The saturation field of a spin-(3/2, ½, ½, ½) Heisenberg strip with four sites, three triangles and one pendant spin per cell

Each cell n ∈ ℤ has spins aₙ, bₙ, cₙ and dₙ of lengths 3/2, ½, ½ and ½ (ħ = 1), and

H = H₀ − h Sᶻ_total, with H₀ = Σₙ [aₙ·bₙ + aₙ·cₙ + dₙ·aₙ₊₁ + aₙ·dₙ + cₙ·aₙ₊₁ + cₙ·dₙ + dₙ·cₙ₊₁].

Bracket h_sat, the least h at which the polarized state is a ground state.

Upper bounds are rounded up.

The polarized state has ⟨H₀⟩ = 5 × 3/4 + 2 × 1/4 = 4.25 per cell. A magnon (one spin lowered by a step) of momentum k costs an eigenvalue of h + T, where the Hermitian matrix T has

T_aa = −2.5, T_bb = −1.5, T_cc = −4, T_dd = −4, T_ab = 0.5√3, T_ac = 0.5√3 (1 + e^(−ik)), T_ad = 0.5√3 (1 + e^(−ik)), T_bc = 0, T_bd = 0, T_cd = 0.5 (1 + e^(−ik)).

With u = cos k, det(h + T) = h⁴ − 12h³ − 3.5uh² + 47.5h² + 1.5u²h + 21.5uh − 68h − 2.25u² − 24u + 26.25. This is h(h − 5)(h² − 7h + 9) at k = 0 and (h − 3)(h − 1)(h − 4)² at k = π. Over all k, the largest root in h occurs at k ≈ 0.213π. Below it a magnon lowers the energy, so h_sat ≥ h₁ ≈ 5.342945.

For each spin let ν = s − Sᶻ and β = S⁺/√(2s). Then, summing the quadratic form over sites, H = const + β†(h + T)β + V, with

V = Σₙ [ν(aₙ)ν(bₙ) + ν(aₙ)ν(cₙ) + ν(dₙ)ν(aₙ₊₁) + ν(aₙ)ν(dₙ) + ν(cₙ)ν(aₙ₊₁) + ν(cₙ)ν(dₙ) + ν(dₙ)ν(cₙ₊₁) + (h − 2.5) ν(aₙ)(ν(aₙ) − 1)/3].

Every part is nonnegative at h₁, so h_sat = h₁ exactly.

For comparison, H is the sum of the translates of

K = a₂·b₂ + a₂·c₂ + d₁·a₂ + a₂·d₂ + c₁·a₂ + (1/2) (c₁·d₁ + c₂·d₂) + d₁·c₂ − h[aᶻ₂ + bᶻ₂ + (1/2) (cᶻ₁ + cᶻ₂ + dᶻ₁ + dᶻ₂)],

whose polarized state lies below all its states with 1, 2, 3 and 4 magnons beyond h ≈ 5.61803, 4.859, 4.225 and 3.490 respectively (no larger number needs more than the highest of these), so h_sat ≤ 5.619. Adding to K the best terms that cancel between translates gives 5.34295.

With coupling g on dₙ·cₙ₊₁, the cluster a₁…d₂ confirms each h₁ as h_sat to 0.00001:

g | h₁ | reached at
−1 | (7 + √13)/2 ≈ 5.3028 | k = 0
0.25 | (7 + √13)/2 ≈ 5.3028 | k = 0
0.5 | (7 + √13)/2 ≈ 5.3028 | k = 0
1.5 | 5.6705 | k ≈ 0.290π
2 | 6.0943 | k ≈ 0.288π
3 | 7.0260 | k ≈ 0.235π